Symmetry sectors of the spin-1/2 XXZ model on a graph of five sites and five bonds

The bonds ⟨ij⟩ are 1–2, 2–3, 2–4, 2–5, 4–5. H = Σ J [SᵢˣSⱼˣ + SᵢʸSⱼʸ + Δ SᵢᶻSⱼᶻ], in the sector whose total Sᶻ is N below its maximum. Enclose the lowest eigenvalue E₀, and find its symmetry, for
  (a) N = 2; J = 4; Δ = 1
  (b) N = 2; J = 4; Δ = 0
  (c) N = 2; J = 4 on 2–4, 2–5 and 8 elsewhere; Δ = 1
  (d) N = 2; J = 4 on 4–5 and 8 elsewhere; Δ = 1

The distance from E₀ to the levels of any other sector is rounded down.

(a) Split the 10 states by their signs under the site swap (1 3)(4 5) and the site swap (1 3). In a sector, the amplitudes of a few configurations fix the rest, and each row below gives Hψ at one of them.

Sector (+ +), on ↓↓↑↑↑, ↓↑↓↑↑, ↓↑↑↓↑, ↑↓↑↓↑, ↑↑↑↓↓: [[−1, 2, 4, 0, 0], [4, 1, 0, 0, 0], [2, 0, 1, 2, 0], [0, 0, 4, −1, 2], [0, 0, 0, 4, 1]]. Its characteristic polynomial is x⁵ − x⁴ − 34x³ + 34x² + 225x − 225 = (x − 5)(x − 3)(x − 1)(x + 3)(x + 5). The lowest root is −5.

Sector (+ −), on ↓↑↑↓↑: one level, −3.

Sector (− +), on ↓↑↑↓↑, ↑↓↑↓↑: [[−3, 2], [4, −5]]. Its polynomial is x² + 8x + 7 = (x + 1)(x + 7). The lowest root is −7.

Sector (− −), on ↓↓↑↑↑, ↓↑↑↓↑: [[−1, 4], [2, 1]]. Each diagonal entry, less the sizes of the rest of its row, gives the start of a Gershgorin disc: −5, −1. So no level is below −5.

So E₀ = −7, in sector (− +). Every level of the other sectors is at least 2.00 higher. A bound from the fully symmetric sector alone would have been false.

(b) Split the 10 states by their signs under the site swap (1 3)(4 5) and the site swap (1 3).

Sector (+ +), on ↓↓↑↑↑, ↓↑↓↑↑, ↓↑↑↓↑, ↑↓↑↓↑, ↑↑↑↓↓: [[0, 2, 4, 0, 0], [4, 0, 0, 0, 0], [2, 0, 2, 2, 0], [0, 0, 4, 2, 2], [0, 0, 0, 4, 0]]. Its polynomial is x⁵ − 4x⁴ − 28x³ + 64x² + 160x − 128 = (x + 4)(x⁴ − 8x³ + 4x² + 48x − 32). At x = −3 − u, x⁴ − 8x³ + 4x² + 48x − 32 is u⁴ + 20u³ + 130u² + 300u + 157, which has no zero for u ≥ 0. The lowest root is −4.

Sector (+ −), on ↓↑↑↓↑: one level, −2.

Sector (− +), on ↓↑↑↓↑, ↑↓↑↓↑: [[−2, 2], [4, −2]]. Its polynomial is x² + 4x − 4. The lowest root is −2 − 2√2 ≈ −4.8284.

Sector (− −), on ↓↓↑↑↑, ↓↑↑↓↑: [[0, 4], [2, 2]]. Gershgorin's discs start at −4, 0. So no level is below −4.

So E₀ = −2 − 2√2 ≈ −4.8284, in sector (− +). Every level of the other sectors is at least 0.82 higher. A bound from the fully symmetric sector alone would have been false.

(c) Split the 10 states by their signs under the site swap (1 3)(4 5) and the site swap (1 3).

Sector (+ +), on ↓↓↑↑↑, ↓↑↓↑↑, ↓↑↑↓↑, ↑↓↑↓↑, ↑↑↑↓↓: [[0, 4, 4, 0, 0], [8, 0, 0, 0, 0], [2, 0, 2, 4, 0], [0, 0, 8, −2, 2], [0, 0, 0, 4, 4]]. Gershgorin's discs start at −8, −8, −4, −12, 0. So no level is below −12.

Sector (+ −), on ↓↑↑↓↑: one level, −6.

Sector (− +), on ↓↑↑↓↑, ↑↓↑↓↑: [[−6, 4], [8, −10]]. Its polynomial is x² + 16x + 28 = (x + 2)(x + 14). The lowest root is −14.

Sector (− −), on ↓↓↑↑↑, ↓↑↑↓↑: [[0, 4], [2, 2]]. Gershgorin's discs start at −4, 0. So no level is below −4.

So E₀ = −14, in sector (− +). Every level of the other sectors is at least 2.00 higher. A bound from the fully symmetric sector alone would have been false.

(d) Split the 10 states by their signs under the site swap (1 3)(4 5) and the site swap (1 3).

Sector (+ +), on ↓↓↑↑↑, ↓↑↓↑↑, ↓↑↑↓↑, ↑↓↑↓↑, ↑↑↑↓↓: [[−3, 4, 8, 0, 0], [8, 1, 0, 0, 0], [4, 0, 1, 4, 0], [0, 0, 8, −3, 4], [0, 0, 0, 8, 1]]. Its polynomial is x⁵ + 3x⁴ − 134x³ − 138x² + 3733x − 3465 = (x − 9)(x − 5)(x − 1)(x + 7)(x + 11). The lowest root is −11.

Sector (+ −), on ↓↑↑↓↑: one level, −3.

Sector (− +), on ↓↑↑↓↑, ↑↓↑↓↑: [[−3, 4], [8, −7]]. Its polynomial is x² + 10x − 11 = (x − 1)(x + 11). The lowest root is −11.

Sector (− −), on ↓↓↑↑↑, ↓↑↑↓↑: [[−3, 8], [4, 1]]. Its polynomial is x² + 2x − 35 = (x − 5)(x + 7). The lowest root is −7.

So E₀ = −11, in sectors (+ +) and (− +). Every level of the other sectors is at least 4.00 higher.